Frustrating spins 1/2 on an 8-site fragment of the face-centred cubic lattice

All 8 sites have spin s = 1/2. H = Σ J Sᵢ·Sⱼ over 14 bonds:
J = 1 on 1–3, 2–3, 3–4, 3–5, 4–6, 4–7, 5–6, 5–7, 7–8
J = x on 1–2, 1–4, 2–5, 3–7, 4–5
As x rises from 0, bound the first point x* at which the ground state's total spin changes.

Bounds are rounded outwards (lower ones down, upper ones up), and the intercepts and slopes of the states' lines are rounded up. Percentages come from the printed bounds.

Write H = A + xB. For x ≤ 0, Lieb–Mattis applies to the sublattices {1,2,4,5,8} and {3,6,7}, of spins 5×1/2 = 5/2 and 3×1/2 = 3/2, so S = 1. Let E be the lowest energy with S = 1, and F that of the other 4 sectors. Certified diagonalization (<0.1 s) gives, at x = 0:
S | multiplets | energy ≥ | slope ⟨B⟩ ≤
0 | 14 | −3.228 | 0.641
1 | 28 | −3.544 | 1.048
2 | 20 | −2.548 | 1.054
3 | 7 | −0.640 | 1.114
4 | 1 | 2.249 | 1.251

Split B into solvable pieces, with S(…) summing spins:
  S(1,5)·S(2,4) ≥ −1×(1 + 1) = −2
  S₃·S₇ ≥ −(1/2)×(1/2 + 1) = −0.75
So B ≥ −2 − 0.75 = −2.75. By Weyl, F ≥ −3.228 − 2.75x while E's state at x = 0 gives E ≤ −3.543 + 1.048x, so x* ≥ 0.315/3.798 ≥ 0.0829.

E and F are concave, so they lie above their chords and below their states' lines ⟨A⟩ + x⟨B⟩. The spin holds while one of E's lines is under F's chords, and has changed once one of F's lines is under E's chords. A coarse scan first finds the spin changed at x = 0.5, so start there.
x = 0.5: E ≥ −3.062 with line −3.481 + 0.842x, and F ≥ −3.23 (S = 0) with line −2.975 − 0.508x.
  −3.543 + 1.048x minus F's chord is −0.315 at 0 and 0.211 at 0.5, so x* ≥ 0.5×0.315/0.526 ≥ 0.299.
  −2.975 − 0.508x minus E's chord is 0.569 at 0 and −0.167 at 0.5, so x* ≤ 0.5×0.569/0.736 ≤ 0.387.
x = 0.35: E ≥ −3.195 with line −3.52 + 0.933x, and F ≥ −3.159 (S = 0) with line −3.004 − 0.44x.
  [0, 0.35] is safe: at worst, at 0.35, −3.193 < −3.159.
  −3.52 + 0.933x minus F's chord is −0.03445 at 0.35 and 0.1765 at 0.5, so x* ≥ 0.35 + 0.15×0.03445/0.21095 ≥ 0.3744.
  −3.004 − 0.44x minus E's chord is 0.037 at 0.35 and −0.162 at 0.5, so x* ≤ 0.35 + 0.15×0.037/0.199 ≤ 0.3779.
x = 0.38: E ≥ −3.167 with line −3.5155 + 0.9173x, and F ≥ −3.1719 (S = 0) with line −2.9993 − 0.4537x.
  −3.5155 + 0.9173x minus F's chord is −0.035445 at 0.35 and 0.004974 at 0.38, so x* ≥ 0.35 + 0.03×0.035445/0.040419 ≥ 0.3763.
  −2.9993 − 0.4537x minus E's chord is 0.036905 at 0.35 and −0.004706 at 0.38, so x* ≤ 0.35 + 0.03×0.036905/0.041611 ≤ 0.3767.

So 0.3763 ≤ x* ≤ 0.3767. The width is 0.11% of the lower end, and Weyl's bound reached 22% of that end. To first order in x, S = 0 would cross at (−3.228 + 3.544)/(1.048 − 0.641) ≈ 0.776. Classical spins start to cant near 0.317. Further diagonalization finds a ground state with S = 0 at x = 0.378, 0.5, 1, 1.5, 2, 3, 5 and 10.